57 particles with the Coulomb repulsion 1/r in a periodic 2D cell

57 identical classical particles lie in a periodic cell of area 57, which is a 60° rhombus. They and their images interact by v(r) = 1/r, in a uniform neutralizing background. Enclose e₀, the least value of the energy per particle e.

Bounds, including the one on the difference from the infinite crystal, are rounded outwards (lower ones down, upper ones up) after allowing for numerical error, which can move even a round value. Gaps come from the printed bounds.

The edges are 8.113, 8.113, and the wave exp(2πik·x) with indices (n₁ n₂) has k² = q/49.363, where q = n₁² + n₂² − n₁n₂. Take Ewald's split v = s + w with s = erfc(√π r)/r, and let a hat denote the Fourier transform. Then e = b + ½ Σ s(r) + ½ Σ m ŵ(k). The first sum is over a particle's partners and images, averaged over particles, and the second over k ≠ 0, with m = |Σ exp(2πik·x)|²/3249. The constant is b = [−ŝ(0) − w(0)]/2 = −2. Both sums are nonnegative, so e₀ ≥ −2.0001.

A Bravais lattice fits if its reciprocal basis has integer indices with determinant ±57. The best found are:
basis | q | first three r (partners) | ½ Σ s | ½ Σ m ŵ | e, at most
(1 8) (8 7) | 57, 57 | 1.075 (6), 1.861 (6), 2.149 (6) | 0.01974211 | 0.01974211 | −1.9605157
(5 8) (4 −5) | 49, 61 | 0.996 (2), 1.112 (2), 1.13 (2) | 0.02146 | 0.02146 | −1.95708
(1 7) (9 6) | 43, 63 | 0.933 (2), 1.13 (2), 1.216 (2) | 0.0267 | 0.0267 | −1.9466
(5 −2) (6 9) | 39, 63 | 0.889 (2), 1.13 (2), 1.373 (2) | 0.0338 | 0.0338 | −1.9324
None of 304 numerical descents beats the first.

Following Delsarte and Yudin, move a function g(x) = Σ g_k cos(2πk·x)/57 from the first sum to the second. Both stay nonnegative if g lies below s summed over images and g_k ≥ −ŵ(k), and the bound rises by [g₀ − g(0)]/2. Linear programs find g, and Taylor bounds on boxes prove the inequality. Gaps are relative to the 0.0395 between b and the upper bound. Unused waves have g_k = 0, so their ½ Σ m ŵ is dropped, which is listed for the best trial on the same scale. The relaxed (dual) optimum can give an unused wave an impossible m ≤ −0.002, and the first with k² < 5.5 is named.
q up to | waves | lower bound | gap | dropped | violated | seconds
16 | 60 | −1.9963 | 91% | 50% | m(5 3) = −0.22 | 0.1
31 | 120 | −1.9843 | 60% | 50% | m(6 6) = −0.26 | 0.2
52 | 198 | −1.9808 | 51% | 50% | m(9 8) = −0.059 | 0.2
109 | 396 | −1.960715 | 0.50% | under 0.1% | m(11 10) = −0.014 | 1.9 (second of two passes)
163 | 594 | −1.9605233 | 0.019% | under 0.1% | – | 1.1 (second of two passes)
247 | 912 | −1.9605186 | 0.0073% | under 0.1% | – | 1.8
So −1.9605186 ≤ e₀ ≤ −1.9605157. The smallest gaps also reflect the solver's tolerance, which tightens from row to row.

Some waves of the best certificate, with m averaged over those related by symmetry (uncertified; 0 means zero within the solvers' tolerance):
indices | number | q | k | ŵ | ŵ + g_k | m, relaxed | m, trial
(1 1) | 6 | 1 | 0.142 | 5.07 | 5.10 | 0 | 0
(2 1) | 6 | 3 | 0.247 | 2.18 | 2.20 | 0 | 0
(2 2) | 6 | 4 | 0.285 | 1.67 | 1.69 | 0 | 0
(6 5) | 12 | 31 | 0.792 | 0.0593 | 0.0357 | 0 | 0
(6 6) | 6 | 36 | 0.854 | 0.0378 | 0.0173 | 0 | 0
(7 4) | 12 | 37 | 0.866 | 0.0346 | 0.0131 | 0 | 0
(7 5) | 12 | 39 | 0.889 | 0.0291 | 0.00957 | 0 | 0
(7 6) | 12 | 43 | 0.933 | 0.0207 | 0.00466 | 0 | 0
(8 4) | 6 | 48 | 0.986 | 0.0136 | 1.4×10⁻⁵ | 0 | 0
(7 7) | 6 | 49 | 0.996 | 0.0126 | 0.0010 | 0 | 0
(8 5) | 12 | 49 | 0.996 | 0.0126 | 8.4×10⁻⁵ | 0 | 0
(8 6) | 12 | 52 | 1.026 | 0.00983 | 9.3×10⁻⁹ | 0 | 0
(8 7) | 12 | 57 | 1.075 | 0.00658 | 0 | 0.50 | 0.50
(9 5) | 12 | 61 | 1.112 | 0.00479 | 5.7×10⁻⁹ | 0 | 0
(9 6) | 12 | 63 | 1.130 | 0.00410 | 0.00023 | 0 | 0
(8 8) | 6 | 64 | 1.139 | 0.00379 | 0.00027 | 0 | 0
(9 7) | 12 | 67 | 1.165 | 0.00300 | 0.00074 | 0 | 0
(9 8) | 12 | 73 | 1.216 | 0.00189 | 0.0011 | 0 | 0
(10 5) | 6 | 75 | 1.233 | 0.00163 | 0.0019 | 0 | 0
(10 6) | 12 | 76 | 1.241 | 0.00151 | 0.0021 | 0 | 0

The infinite triangular crystal has e = −1.96051579. The trial matches that, and nothing in this cell is more than 2.9×10⁻⁶ lower.